Dicke model of 5 + 2 + 20 qubits

Qubits with Pauli matrices X, Y, Z form groups of N = 5, 2 and 20, and Σₛ sums over group s. They couple to an untruncated mode through q = a + a† and yₛ = ΣₛXᵢ/√Nₛ. In units of a's quantum,
H = a†a + 0.5Σ₁Zᵢ + 0.75Σ₂Zᵢ + Σ₃Zᵢ + 0.6qy₁ + 0.6qy₂ + 0.25qy₃.
Enclose the ground energy E over all spin sectors, and ⟨q²⟩.

Bounds are rounded outwards (lower ones down, upper ones up), and product states' energies are rounded up. Gaps come from the printed numbers.

With |A|² = A†A, a†a = |a − a†|²/4 + q²/4 − 1/2, so the commuting coordinates x = (q, y₁, y₂, y₃) have the potential xᵀKx/4, with K = [1, 1.2, 1.2, 0.5; 1.2, 0, 0, 0; 1.2, 0, 0, 0; 0.5, 0, 0, 0]. The qubits' splittings are Δ = 1, 1.5, 2. If each group were an oscillator (Holstein–Primakoff), the squared frequencies would be the eigenvalues of diag(1, 1, 1.5, 2)(K + diag(0, 1, 1.5, 2)), so z⁴ − 8.25z³ + 18.4z² − 2.825z − 13.725 = 0 and z ≈ −0.692, 1.44, 3.22, 4.28. A negative root means that ⟨X⟩ = 0 is unstable at large N, so there is no estimate. A product state with ⟨X⟩ = 0.928, 0.934, 0.251, and each mode in its best Gaussian state, gives E ≤ −26.2011. Ritz's method on 1638 permutation-symmetric states about it gives E ≤ −26.2482, a gain of C ≈ 0.0471.

From below, subtract |A|²/4 for one operator A on each mode and each qubit, as if the ground state were a Gaussian in x.
For a: A = (a − a†) + 0.85q + 1.18y₁ + 0.94y₂ + 0.18y₃. Its commutator leaves (0.85 − 1)/2 = −0.075.
For a qubit of group 1: A = −icY + 1.64(X − y₁/√5) + (0.33q + 1.04y₁ − 0.37y₂ − 0.02y₃)/√5. Its own X has the weight 1.64 + (1.04 − 1.64)/5 = 1.52, so c = 1/1.52 ≈ 0.65789 makes the commutator supply 0.5Z. In the sum over the group, Σ(X − y/√N)² = N − y² and its cross terms cancel, so the group costs 5(c² + 1.64²)/4 ≤ 3.9031.
For a qubit of group 2: A = −icY + 2.06(X − y₂/√2) + (0.3q − 0.41y₁ + 1.77y₂ − 0.02y₃)/√2. Its own X has the weight 2.06 + (1.77 − 2.06)/2 = 1.915, so c = 1.5/1.915 ≈ 0.78329, and the cost is 2(c² + 2.06²)/4 ≤ 2.4286.
For a qubit of group 3: A = −icY + 1.44(X − y₃/√20) + (0.25q − 0.13y₁ − 0.1y₂ + 1.42y₃)/√20. Its own X has the weight 1.44 + (1.42 − 1.44)/20 = 1.439, so c = 2/1.439 ≈ 1.38985, and the cost is 20(c² + 1.44²)/4 ≤ 20.0265.
Let W's rows be the linear forms in x that end each A. What is left of K is
K + diag(0, 1.64², 2.06², 1.44²) − WᵀW = [0.0161, 0.0093, 0.0171, 0.0046; 0.0093, 0.0306, −0.0117, −0.0152; 0.0171, −0.0117, 0.0802, 0.0008; 0.0046, −0.0152, 0.0008, 0.024].
That is positive semidefinite, with the nonzero pivots 0.016, 0.025, 0.044, 0.0014, so E ≥ −0.075 − 3.9031 − 2.4286 − 20.0265 = −26.4332.

With more digits, and with parts of W left out:
restriction | lower bound | gap/C | time
no x in the mode's A (adiabatic) | −26.702 | 9.6 | 20 ms
W diagonal | −28.152 | 40 | 20 ms
no q in the qubits' A | −26.522 | 5.8 | 20 ms
no y in the mode's A | −26.690 | 9.4 | 20 ms
no restriction | −26.4001 | 3.2 | 20 ms

Re-optimized squares give H + 0.05q² ≥ −25.5345 and H − 0.05q² ≥ −27.857. Subtracting E ≤ −26.2482 and dividing shows 14.274 ≤ ⟨q²⟩ ≤ 32.176 in the ground state, where a's vacuum has 1.

With one thing changed, and C taken afresh in each row:
change | product state's ⟨X⟩ | its energy | oscillator estimate | E | gap/C
mode–qubit couplings × 0.25 | 0, 0, 0 | −24.000000 | −24.022701 | [−24.022607, −24.022564] | 0.0019
× 0.5 | 0, 0, 0 | −24.0000 | −24.1128 | [−24.1092, −24.1074] | 0.017
× 0.75 | 0.717, 0.736, 0.107 | −24.280 | unstable | [−24.540, −24.440] | 0.63
× 1.5 | 0.989, 0.99, 0.578 | −34.708 | unstable | [−34.835, −34.740] | 3.0
× 2 | 0.997, 0.997, 0.81 | −50.210 | unstable | [−50.305, −50.232] | 3.3
each N × 4 | 0.928, 0.934, 0.251 | −104.804 | unstable | [−104.995, −104.849] | 3.2
each N × 20 | 0.928, 0.934, 0.251 | −524.022 | unstable | [−524.211, −524.067] | 3.2